Certified correlations of the spin-(1, ½, ½) Heisenberg chain with pendant triangles

Each cell n ∈ ℤ has spins aₙ, bₙ and cₙ of lengths 1, ½ and ½ (ħ = 1), and

H = Σₙ [aₙ·aₙ₊₁ + 2 (aₙ·bₙ + aₙ·cₙ) + 0.5 bₙ·cₙ].

Bound the mean of O = cₙ·bₙ₊₁, averaged over n, in every ground state, and then other correlations.

Bounds are rounded outwards (lower ones down, upper ones up). Widths come from the printed bounds.

The spectrum of O runs from −0.75 to 0.25. A matrix-product state of bond dimension χ = 48 has energy at most U = −4.2208 per cell. A ground state of H is a trial state for H + tΣₙO, so if that operator's energy is at least L(t), then t⟨O⟩ ≥ L(t) − U.

For t = 1, that operator is the sum of the translates of

K = 0.5 a₁·a₂ + 0.5 a₂·a₃ + 0.25 a₁·b₁ + 1.75 a₂·b₂ + 0.75 a₁·c₁ + 1.25 a₂·c₂ − 0.25 b₁·c₁ + 0.75 b₂·c₂ + c₁·b₂.

The lowest sectors of K begin at −3.958 for total spin 0, −4.5743 for 1 and −4.251 for 2. So ⟨O⟩ ≥ (−4.575 + 4.2208)/1 ≥ −0.355.

For t = −1, take

K = 0.6 a₁·a₂ + 0.4 a₂·a₃ + 0.4 a₁·b₁ + 1.6 a₂·b₂ + 0.3 a₁·c₁ + 1.7 a₂·c₂ − 0.2 b₁·c₁ + 0.7 b₂·c₂ − c₁·b₂.

The lowest sectors of K begin at −3.701 for total spin 0, −4.193 for 1 and −4.107 for 2. So ⟨O⟩ ≤ (−4.193 + 4.2208)/(−1) ≤ −0.027.

Averaged over translations, any state's density matrix on the consecutive sites c₁, a₂, b₂, c₂, a₃, b₃, c₃, a₄, b₄ (written c₁…b₄) has equal marginals on its first and last six spins. Minimizing the energy over all such matrices, at round values of t picked with hindsight from the optimization below, gives:

t | L(t) | ⟨O⟩
−2 | −4.092 | ≤ −0.064
−1 | −4.128 | ≤ −0.092
−0.5 | −4.184 | ≤ −0.073
0.5 | −4.381 | ≥ −0.321
1 | −4.522 | ≥ −0.302
2 | −4.882 | ≥ −0.331

With t optimized for each side, and shown rounded, the interval closes as follows. Each row rests on separate certificates, which are not printed. Widths are fractions of the operator's spectral range.

best cluster tried of each length, by L(0) | L(0) | best t (lower, upper) | ⟨O⟩ | width | time
a₁…b₂ | −4.521 | 2.89, −2.25 | −0.520 to 0.078 | 60% | 0.1 s
a₁…c₂ | −4.521 | 2.89, −1.71 | −0.520 to 0.048 | 57% | 0.2 s
a₁…a₃ | −4.299 | 1.23, −1.17 | −0.339 to −0.068 | 27% | 0.4 s
c₁…a₄ | −4.275 | 1.0, −0.96 | −0.315 to −0.084 | 23% | 0.6 s
c₁…b₄ | −4.268 | 0.91, −0.918 | −0.301 to −0.093 | 21% | 2 s

Without any U, c₁…b₄ allows −0.75 to 0.25; with U = −2.87499 (χ = 1), −0.679 to 0.238; with U = −3.845 (χ = 2), −0.495 to 0.098; with U = −4.147 (χ = 4), −0.362 to −0.032.

The same method bounds other means. The last two columns, from the density matrix that gives L(0) and from the trial state, are uncertified.

operator | spectral range | proved on c₁…b₄ | width | at L(0) | trial state
aₙ·aₙ₊₁ | 3 | −1.009 to −0.526 | 16% | −0.786 | −0.672
aₙ·bₙ | 1.5 | −0.967 to −0.790 | 12% | −0.897 | −0.918
bₙ·cₙ | 1 | 0.226 to 0.25 | 2.4% | 0.249 | 0.250
cₙ·aₙ₊₁ | 1.5 | 0.223 to 0.431 | 14% | 0.343 | 0.298
cₙ·bₙ₊₁ | 1 | −0.301 to −0.093 | 21% | −0.196 | −0.167
cₙ·aₙ₊₂ | 1.5 | −0.470 to −0.074 | 26% | −0.301 | −0.144
cₙ·bₙ₊₂ | 1 | 0.026 to 0.205 | 18% | 0.147 | 0.072
aₙ·aₙ₊₂ | 3 | 0.195 to 0.834 | 21% | 0.621 | 0.281
cₙ·aₙ₊₃ | 1.5 | −0.144 to 0.489 | 42% | 0.442 | 0.074

These averages over n have consequences. The spins aₙ and bₙ are entangled for at least some n, as −0.79 < −0.5, the limit for separable states. The term 0.5 bₙ·cₙ has a positive mean energy, at least 0.113. The sign of ⟨cₙ·aₙ₊₃⟩ stays open.